A moment hierarchy for spins 5/2 on an 18-site fragment of the face-centred cubic lattice

All 18 sites have spin s = 5/2. H = Σ J Sᵢ·Sⱼ over 33 bonds:
J = 1 on the path 14–15–…–18, 1–2, 1–4, 1–5, 1–6, 2–3, 2–5, 2–6, 3–6, 4–5, 4–8, 5–6, 5–9, 7–8, 7–10, 7–11, 7–13, 8–10, 8–12, 8–13, 9–14, 9–15, 10–12, 10–13, 11–13, 12–14, 14–16, 14–17, 15–17, 16–18
It has 1.0×10¹⁴ states and 24 site symmetries. Enclose its ground-state energy E₀.

Bounds are rounded outwards (lower ones down, upper ones up). Gaps and percentages come from the printed bounds.

Luttinger–Tisza. As a matrix, J + diag(μ) ⪰ 0 for μ = 2 on {1,2,3,6,7,10,11,13,15,16,17,18} and 3 on {4,5,8,9,12,14}. Then H + ½Σ μSᵢ² is a sum of squares, and E₀ ≥ −½Σ μ s(s+1) = −½(12×2×8.75 + 6×3×8.75) ≥ −183.75. With s² instead, unentangled states have ⟨H⟩ ≥ −131.25.

Or split H into solvable pieces and their symmetry images, and add up the minima. S(A) sums the spins on the sites A:
  0.5 S(1,2,5,6)² ≥ 0; likewise S(7,8,10,13)² and S(14,15,16,17)²
  S₄·S(1,5,8) ≥ −(5/2)×(15/2 + 1) = −21.25; likewise S₉·S(5,14,15) and S₁₂·S(8,10,14)
  S₃·S(2,6) ≥ −(5/2)×(5 + 1) = −15; likewise S₁₁·S(7,13) and S₁₈·S(16,17)
Subtract the squares' s(s+1) terms, 6×8.75 = 52.5. So E₀ ≥ −3×21.25 − 3×15 − 52.5 = −161.25. Luttinger–Tisza's optimum would make S₄·S(1,5,8) ≈ −26.2, below its minimum.

Matrix-product states of spin 0 keeping 10, 30, 100 and 300 multiplets (17 s) certify E₀ ≤ −148.43, −148.98, −149.04 and −149.04. From below, minimize ⟨H⟩ over moments that obey ⟨O†O⟩ ≥ 0 for O in a growing span of operators, and two commutator conditions that any ground state meets. Quadratics are Sᵢ·Sⱼ, Sᵢ×Sⱼ and the symmetric traceless tensors SᵢᵃSⱼᵇ (also with i = j). Gaps are relative to the best trial energy, −149.04:
  the identity and the 18 spins, which is Luttinger–Tisza with the best μ (36 moments, <0.1 s): E₀ ≥ −183.75, gap 23%
  + quadratics on the 33 bonds (393 moments, 0.2 s): E₀ ≥ −150.07, gap 0.69%
  + quadratics on 63 pairs within distance 2 (1021 moments, 1 s): E₀ ≥ −149.54, gap 0.34%
  + quadratics on all 153 pairs (2104 moments, 11 s): E₀ ≥ −149.33, gap 0.19%
  + ⟨[H, Sᵢ·Sⱼ×Sₖ]⟩ = 0 (2104 moments, 11 s): E₀ ≥ −149.30, gap 0.17%
  + ⟨[O†, [H, O]]⟩ ≥ 0 (2104 moments, 30 s): E₀ ≥ −149.24, gap 0.13%
So −8.292 ≤ E₀/18 ≤ −8.280. Entanglement gains at least −131.25 + 149.04 = 17.79, and the enclosure's width, 0.2, is 1.1% of that.

The quadratics gain 34.42 in reaching −149.33. That bound falls to −151.90 (7% of the gain lost) without Sᵢ·Sⱼ, falls to −172.34 (67% of the gain lost) without Sᵢ×Sⱼ and barely changes without the tensors.

Uncertified mean ⟨Sᵢ·Sⱼ⟩ in the last relaxation (trial state in brackets), for 42 of the 153 pairs:
  distance 1: −6.99 (−6.99) on 6 pairs like 1–2, −6.96 (−6.95) on 3 pairs like 1–4, 6.04 (6.04) on 3 pairs like 1–5, −7.26 (−7.25) on 6 pairs like 2–3, −6.63 (−6.63) on 6 pairs like 2–5, 6.25 (6.25) on 3 pairs like 2–6, −6.68 (−6.67) on 3 pairs like 4–5
  distance 2: 6.15 (6.15) on 3 pairs like 1–3
  distance 3: −4.93 (−4.97) on 6 pairs like 1–7
  distance 4: 4.92 (4.97) on 3 pairs like 1–11
The pieces' gap of 8.2% arises as the trial state's unrounded correlations give 0.5 S(1,2,5,6)² ≈ 2.6 against 0, S₄·S(1,5,8) ≈ −20.26 against −21.25 and S₃·S(2,6) ≈ −14.49 against −15.

With ⟨H⟩ at most the trial energy, quadratics and commutators certify that in any ground state ⟨Sᵢ·Sⱼ⟩, averaged over the 3 pairs like 2–6, is in [6.1, 6.25], out of [−8.75, 6.25]. Likewise S(S+1) ≤ 1.4, so the total spin is 0.